Flux 0 or π in the Hubbard model on a chain with four-rings and four sites per cell

Spin-½ electrons move on an infinite one-dimensional lattice with sites A, B, C and D in each cell. Each cell's bonds, with the far end's cell offset in brackets, are of four types:
  α: A–B, B–D
  β: A–C, C–D
  γ: B–B(1)
  δ: D–A(1)
Coordination numbers are 3 for A and D, 4 for B, and 2 for C.

  H = −Σ_bonds t T_ij + Σ_sites U d_i,

with T_ij = Σ_σ (c†_iσ c_jσ + h.c.), n_i = n_i↑ + n_i↓ and d_i = n_i↑ n_i↓. Here t = 1 and U = 8. In a second model t has the opposite sign on A–C and B–B(1), in every cell. Which has the lower ground-state energy per site e, at n = 1/4, 1/2, 3/4, 1 and 5/4 electrons per site?

Bounds are rounded outwards (lower ones down, upper ones up). Gaps come from the printed numbers.

Only the product of signs around a ring matters. The mean diagonal element of the k-th power of the matrix −t_ij sums closed walks of k steps. For k = 2 to 6 it is 3, 0, 20, 0 and 163.5 in the first model, and 3, 0, 12, 0 and 55.5 in the second, so rings of four sites tell them apart.

Lower bounds come from Anderson's argument. In a symmetry-averaged state equivalent terms have equal means, so one cell of H − μ Σ n_i has the same mean as any cluster operator h with the same total coefficient for each type of term. That mean is at least the lowest level of h over all particle numbers, or the sum of these if several clusters share h. The equivalent sites are A ~ D. In the second model the symmetries may change signs of c, so within a type a hopping on a reversed bond counts with a minus sign. The coefficients are optimized on the sites B0 D0 A1 B1 (I) and A0 B0 C0 D0 (II), and then on B0 D0 A1 B1 C1 D1 B2, there with T_ij and S_i·S_j allowed on further pairs (S_i the spin at i), in 2 s a point. Sites are named by position, so B1 is site B of cell 1. Upper bounds are from matrix-product states of bond dimension up to 56. The gap between the two is given relative to the energy that the upper bound gains over uncorrelated sites, filled at random so as to minimize just the on-site terms.

For the first model at n = 3/4, with sites numbered from 1 as listed, the coefficients on four sites, at μ = 1.12, round to
  h on I = −1.48(T_12 + T_34)/2 − T_14 − T_23 + 9.17(d_2 + d_3)/2 + 7.92(d_1 + d_4)/2 − 1.01(n_2 + n_3)/2 − 1.09(n_1 + n_4)/2.
  h on II = −0.52(T_12 + T_24)/2 − 2(T_13 + T_34)/2 + 6.83(d_1 + d_4)/2 + 0.08 d_2 + 8 d_3 − 1.23(n_1 + n_4)/2 − 0.03 n_2 − 1.12 n_3.
With 0, 1, 2, … electrons the lowest levels are about 0.00, −2.27, −3.98, −4.040, −3.85, −0.88, 2.42, 7.33, 12.89 on I; 0.00, −2.33, −3.567, −3.567, −3.569, −3.40, −0.92, 2.83, 10.15 on II. The proved minima give e ≥ [−4.0400 − 3.5687 + 1.12 × 3]/4 ≥ −1.063. A separate certificate, not shown, has less rounded coefficients, and its own minima over all particle numbers give −1.062.

For the second, the coefficients on four sites, at μ = 0.34, round to
  h on I = −1.12(T_12 + T_34)/2 + T_14 − T_23 + 8.06(d_2 + d_3)/2 + 7.96(d_1 + d_4)/2 − 0.61(n_2 + n_3)/2 − 0.59(n_1 + n_4)/2.
  h on II = −0.44 T_12 − 0.44 T_24 + T_13 − T_34 + 3.97 d_1 + 3.97 d_4 + 0.04 d_2 + 8 d_3 − 0.03 n_1 − 0.04 n_4 + 0.25 n_2 − 0.34 n_3.
The levels are about 0.00, −1.45, −2.89, −3.185, −3.145, 0.21, 3.92, 8.75, 13.62 on I; 0.00, −1.61, −2.14, −2.243, −2.240, −0.96, 2.73, 7.52, 15.66 on II. The proved minima give e ≥ [−3.1851 − 2.2431 + 0.34 × 3]/4 ≥ −1.103. A separate certificate with less rounded coefficients gives −1.102.

The table's other lower bounds, including all those on 7 sites, come from separate certificates that are not shown. Unless stated otherwise, what follows uses the better lower bound in each row.
n | model | lower bound, 4 sites | lower bound, 7 sites | upper bound | uncorrelated sites | gap
1/4 | first | −0.757 | −0.728 | −0.648 | 0 | 12%
1/4 | second | −0.595 | −0.576 | −0.526 | 0 | 9.5%
1/2 | first | −1.251 | −0.973 | −0.909 | 0 | 7.0%
1/2 | second | −1.069 | −0.928 | −0.851 | 0 | 9.0%
3/4 | first | −1.062 | −0.907 | −0.793 | 0 | 14%
3/4 | second | −1.102 | −0.942 | −0.830 | 0 | 13%
1 | first | −0.704 | −0.488 | −0.423 | 0 | 15%
1 | second | −0.826 | −0.528 | −0.476 | 0 | 11%
5/4 | first | 0.938 | 1.093 | 1.207 | 2.000 | 14%
5/4 | second | 0.898 | 1.058 | 1.170 | 2.000 | 13%

The second energy minus the first lies, at
  n = 1/4: between −0.576 + 0.648 = 0.072 and −0.526 + 0.728 = 0.202, so the first model is lower.
  n = 1/2: between −0.928 + 0.909 = −0.019 and −0.851 + 0.973 = 0.122, so these bounds do not decide. The trial energies differ by 0.058.
  n = 3/4: between −0.942 + 0.793 = −0.149 and −0.830 + 0.907 = 0.077, so these bounds do not decide. The trial energies differ by −0.037.
  n = 1: between −0.528 + 0.423 = −0.105 and −0.476 + 0.488 = 0.012, so these bounds do not decide. The trial energies differ by −0.053.
  n = 5/4: between 1.058 − 1.207 = −0.149 and 1.170 − 1.093 = 0.077, so these bounds do not decide. The trial energies differ by −0.037.
The 4-site bounds already decide n = 1/4.